Delsarte–Yudin bounds for 200 particles on the sphere S⁹ with the Coulomb repulsion 1/r

N = 200 classical particles lie on the unit sphere in ℝ¹⁰, and r is the chord between two. The energy E sums 1/r over all 19900 pairs, and E₀ is its minimum.

Bounds are rounded outwards (lower ones down, upper ones up). Gaps come from the printed bounds, and shares of the gap are rounded so that they add up.

With t = x·y = 1 − r²/2, a pair has f(t) = 1/(2 − 2t)^(1/2). The zonal polynomials of S⁹ are P₁ = t, P₂ = (10t² − 1)/9, P₃ = (4t³ − t)/3, P₄ = (56t⁴ − 24t² + 1)/33, P₅ = (224t⁵ − 140t³ + 15t)/99, P₆ = (1344t⁶ − 1120t⁴ + 210t² − 5)/429, … By the addition theorem, each structure factor S_k = 1 + (1/100) Σ_pairs P_k(t) is a sum of squares. For h = Σ c_k P_k,
E = 20000 c₀ − 100 h(1) + Σ_pairs (f − h) + 100 Σ_(k≥1) c_k S_k,
so E₀ ≥ 20000 c₀ − 100 h(1) if h ≤ f and c₁, c₂, … ≥ 0.

Where should h touch f? The uniform moments are ⟨t^j⟩ = 0, 1/10, 0, 1/40, 0, 1/112, … If S₁ to S_m vanished, a particle's 199 partners would have Σ t^j = 200⟨t^j⟩ − 1 = −1, 19, −1, 4, −1, 11/14, … up to j = m. Rule m, the Gauss or Radau quadrature for these sums, puts w partners at each root t of a polynomial. As f's derivatives are nonnegative, its Hermite interpolant there is an h ≤ f. Each has c_k ≥ 0, and proves E₀ ≥ 100 Σ w f. The last column is the rule's own 1 + Σ w P_(m+1)(t), which no real configuration can make negative. All entries are calculated from the unrounded t and w.
m | polynomial | t (w) | f(t) | lower bound | S_(m+1)
1 | 199t + 1 | −0.005 (199) | 0.7053 | 14036 | −21
2 | (t + 1)(11t − 1) | −1 (17.5), 1/11 (181.5) | 0.5000, 0.7416 | 14335 | −22
3 | 21t² + t − 2 | −1/3 (93.46), 2/7 (105.54) | 0.6124, 0.8367 | 14553.3 | −3.6
4 | (t + 1)(12t² − t − 1) | −1 (2.5), −1/4 (109.71), 1/3 (86.79) | 0.5000, 0.6325, 0.8660 | 14579.8 | −2.8
5 | 36t³ + 12t² − 7t − 1 | −0.585 (22.2), −0.126 (108.74), 0.377 (68.06) | 0.5617, 0.6664, 0.8960 | 14591.73 | 0.93
At m = 6 the rule needs w = −2.3 at t = −1. Rule 5 has S₇ = 2.5, S₈ = 1.1, S₉ = 0, S₁₀ = 0.99, S₁₁ = 1.4, and nothing negative up to k = 20, so by duality those degrees add nothing.

For an explicit h of degree 5, round the nodes to −0.6, −0.6, −0.1, −0.1, 0.4, 0.4 (doubled where h is tangent). Calculated unrounded and shown to 7 decimals, f's divided differences are
order 0: 0.559017, 0.559017, 0.6741999, 0.6741999, 0.9128709, 0.9128709
order 1: 0.1746928, 0.2303657, 0.3064545, 0.4773421, 0.7607258
order 2: 0.1113459, 0.1521775, 0.3417753, 0.5667673
order 3: 0.0816633, 0.1895978, 0.449984
order 4: 0.1079345, 0.2603862
order 5: 0.1524516
h = 0.559017 + 0.1746928(t + 0.6) + 0.1113459(t + 0.6)² + 0.0816633(t + 0.6)²(t + 0.1) + 0.1079345(t + 0.6)²(t + 0.1)² + 0.1524516(t + 0.6)²(t + 0.1)²(t − 0.4)
= 0.7070261 + 0.3519992t + 0.2589559t² + 0.2403942t³ + 0.2603862t⁴ + 0.1524516t⁵
= 0.7394313 + 0.4257095 P₁ + 0.333495 P₂ + 0.2517574 P₃ + 0.1534418 P₄ + 0.0673782 P₅.
Here f − h = (t + 0.6)²(t + 0.1)²(t − 0.4)² f⁽⁶⁾(ξ)/720 ≥ 0, h(1) = 1.9712132 and E₀ ≥ 14591.5.

The best of 103 numerical descents has, numerically, 200 inequivalent sites, with t from −0.878 to 0.544. Its verified energy gives 14591.73 ≤ E₀ ≤ 14595.90. Random positions average 14745.4, so the correlation energy (the amount that the upper bound saves) is 149.5. Relative to the correlation energy, the gap is 375% at degree 1, 175% at 2, 28% at 3, 11% at 4 and 2.8% at 5.

Of the remaining gap of 4.17, Σ (f − h) supplies 77.8% (all shares are uncertified, and from unrounded values). Here the trial's pairs are assigned to the relaxed optimum's nearest shell in t:
r | partners, relaxed | partners, trial | share of gap
1.116 | 68.1 | 71.37 | 45.8%
1.501 | 109 | 105.15 | 18.3%
1.780 | 22.2 | 22.48 | 13.7%
The S_k supply 22.2%. Forbidding P_k at degree 5 adds the last column to the relative gap. A 0 means zero within the solvers' tolerance.
k | c_k | relaxed S_k | trial S_k | share of gap | loss
1 | 0.425 | 0 | 4.6×10⁻⁹ | under 0.1% | 1800%
2 | 0.331 | 0 | 4.0×10⁻⁵ | under 0.1% | 372%
3 | 0.246 | 0 | 0.00072 | 0.4% | 147%
4 | 0.146 | 0 | 0.0091 | 3.2% | 26%
5 | 0.0615 | 0 | 0.13 | 18.6% | 8.0%

No slack term can exceed the gap, so a ground state has every r ≥ 0.16 (by interval bounds on the last f − h; the trial's least is 0.955) and S₁ ≤ 4.17/(100c₁) ≤ 0.099, or |Σx| ≤ 4.5.